Band minimum with Rashba spin–orbit coupling, in a rectangular lattice with plane group pm

A spin-½ particle in the infinite plane has H = p² + 0.6 p₁σy − 0.6 p₂σx + V, where p₁ and p₂ are the components of −i∇ along ∇x and across it (on the side of ∇y), and

V = 0.2 C₁ + 0.1 C₂ − 0.2 C₃
C₁ = cos y
C₂ = cos x
C₃ = cos x sin y

The coordinates are the phases bᵢ·r of the cell's reciprocal basis, so ∇² = ∂x² + 0.5∂y², with energies in units of ħ²b₁²/2m. Reciprocal vectors G = (h, j) have integer entries, and |G|² = h² + 0.5j². Bound its least energy E₁ over all Bloch vectors.

Bounds are rounded outwards (lower ones down, upper ones up), and squared distances are rounded up. Percentages come from the printed numbers.

Term by term V ≥ −(0.2×1 + 0.1×1 + 0.2×1) = −0.5, and subdividing the cell proves V ≥ v = −0.383. First bound E₀, the least energy of p² + V, whose eigenfunction is positive and so fully symmetric.

function | t = p² | mean square
f₁ = 1 | 0 | 1
f₂ = cos y | 0.5 | 1/2
f₃ = cos x | 1 | 1/2
f₄ = cos x cos y | 1.5 | 1/4
f₅ = cos x sin y | 1.5 | 1/4
f₆ = cos 2y | 2 | 1/2
f₇ = cos x sin 2y | 3 | 1/4

C₁f₁ = f₂
C₂f₁ = f₃
C₃f₁ = f₅
Vf₁ = 0.2 f₂ + 0.1 f₃ − 0.2 f₅
C₁f₂ = (1/2) f₁ + (1/2) f₆
C₂f₂ = f₄
C₃f₂ = (1/2) f₇
Vf₂ = 0.1 f₁ + 0.1 f₄ + 0.1 f₆ − 0.1 f₇

Orthogonal to f₁ and f₂, p² + V ≥ t + v ≥ 0.5 − 0.383 = 0.117. So E = −0.054 is a lower bound if the Schur complement of p² + V − E on f₁ and f₂ is nonnegative. Each other function lowers that by at most the product of its couplings over t + v − E, which leaves [[a, b], [b, c]], with
a = 0.054 − 0.005/0.671 − 0.01/1.171 ≥ 0.038
c = 0.277 − 0.0025/1.171 − 0.005/1.671 − 0.0025/2.671 ≥ 0.2709
b = 0.1
As a > 0 and ac ≥ b², E₀ ≥ −0.054. From above, f₁ + u f₂ has energy (0.2 u + 0.25 u²)/(1 + 0.5 u²), and u = −0.37 gives E₀ ≤ −0.037. More functions give −0.0489 ≤ E₀ ≤ −0.0488.

Without V the least energy is min [p² − 0.6 |p|] = −0.09, so E₁ ≥ −0.473. Multiplying the minimizing spinor plane wave by that eigenfunction gives E₁ ≤ E₀ − 0.09 ≤ −0.138. Completing squares, H = (p₁ + 0.3σy)² + (p₂ − 0.3σx)² − 0.18 + V. A gauge field, even a matrix one, can't bring the kinetic energy below that of the spinor's modulus, so this diamagnetic inequality gives E₁ ≥ E₀ − 0.18 ≥ −0.229. Or give a share s of p² to the spin terms and the rest to V, and add the two parts' least energies. These rows include the best of s = 0.1, 0.2, …, 0.9:

s | spin part ≥ | lattice part ≥ | E₁ ≥
0.5 | −0.180 | −0.087 | −0.267
0.7 | −0.129 | −0.123 | −0.252
0.9 | −0.100 | −0.209 | −0.309

V's symmetries, with the spin turned to match, and time reversal leave 1/4 of the zone, a quadrilateral with corners Γ = (0, 0), Y = (0, 1/2), X = (1/2, 0) and S = (1/2, 1/2). Keep 86 spinor waves, and use H ≥ p² − 0.6 |p| − 0.383 on the rest, with |p| ≥ |G| − max |k|, in a Schur complement at energy 0.4, to get a lower matrix. Cut the domain into cells, and let μ be the lower matrix's least eigenvalue at k, which is at most the lowest band there. For any point c, μ − |k − c|² is concave in k, so its least value at the corners bounds the whole cell. With rounded entries, eight triangles give E₁ ≥ −0.176:

corners | μ there | c | squared distance to c | least difference
Γ, (0, 1/4), (1/4, 1/4) | −0.094, −0.132, −0.164 | (0.19, 0.25) | 0.068, 0.037, 0.004 | −0.169
Γ, X, (1/4, 1/4) | −0.094, −0.117, −0.164 | (0.27, 0.11) | 0.079, 0.059, 0.011 | −0.176
(0, 1/4), Y, (1/8, 3/8) | −0.132, −0.140, −0.160 | (0.12, 0.38) | 0.023, 0.022, 0.001 | −0.162
(0, 1/4), (1/8, 3/8), (1/4, 1/4) | −0.132, −0.160, −0.164 | (0.19, 0.28) | 0.037, 0.009, 0.005 | −0.169
(1/8, 3/8), Y, (1/4, 1/2) | −0.160, −0.140, −0.167 | (0.18, 0.5) | 0.011, 0.033, 0.005 | −0.173
(1/4, 1/4), (1/8, 3/8), (1/4, 1/2) | −0.164, −0.160, −0.167 | (0.24, 0.39) | 0.010, 0.014, 0.007 | −0.174
(1/4, 1/4), (1/4, 1/2), S | −0.164, −0.167, −0.108 | (0.26, 0.39) | 0.010, 0.007, 0.064 | −0.174
(1/4, 1/4), X, S | −0.164, −0.117, −0.108 | (0.33, 0.23) | 0.007, 0.056, 0.066 | −0.174

Ritz's value at about (0.216, 0.500), found by the bisection below, gives E₁ ≤ −0.167688. The slack is the distance to the best upper bound, as a share of E₀ − E₁ ≈ 0.119. Now bisect the worst cell repeatedly, each half keeping its parent's bound if that is better. Here the corner values and distances aren't rounded.

method | E₁ ≥ | slack | time
diamagnetic | −0.229 | 52% | –
sharing, s = 0.7 | −0.252 | 71% | –
two triangles | −0.200 | 27% | 15 ms
eight triangles | −0.1740 | 5.3% | 83 ms
30 triangles | −0.16787 | 0.15% | 0.3 s
120 triangles | −0.167689 | 0.00084% | 1.3 s

So −0.167689 ≤ E₁ ≤ −0.167688. At Γ the band is at least −0.094, so the minimum isn't there. The spin terms gain between 1.31 and 1.33 times what they do without V. At other couplings:

spin–orbit terms times | E₀ − E₁ | without V | a near-best k
0.5 | [0.028, 0.029] | 0.023 | (0.15, 0.002)
1 | [0.118, 0.119] | 0.090 | (0.22, 0.50)
1.5 | [0.259, 0.260] | 0.203 | (0.35, 0.50)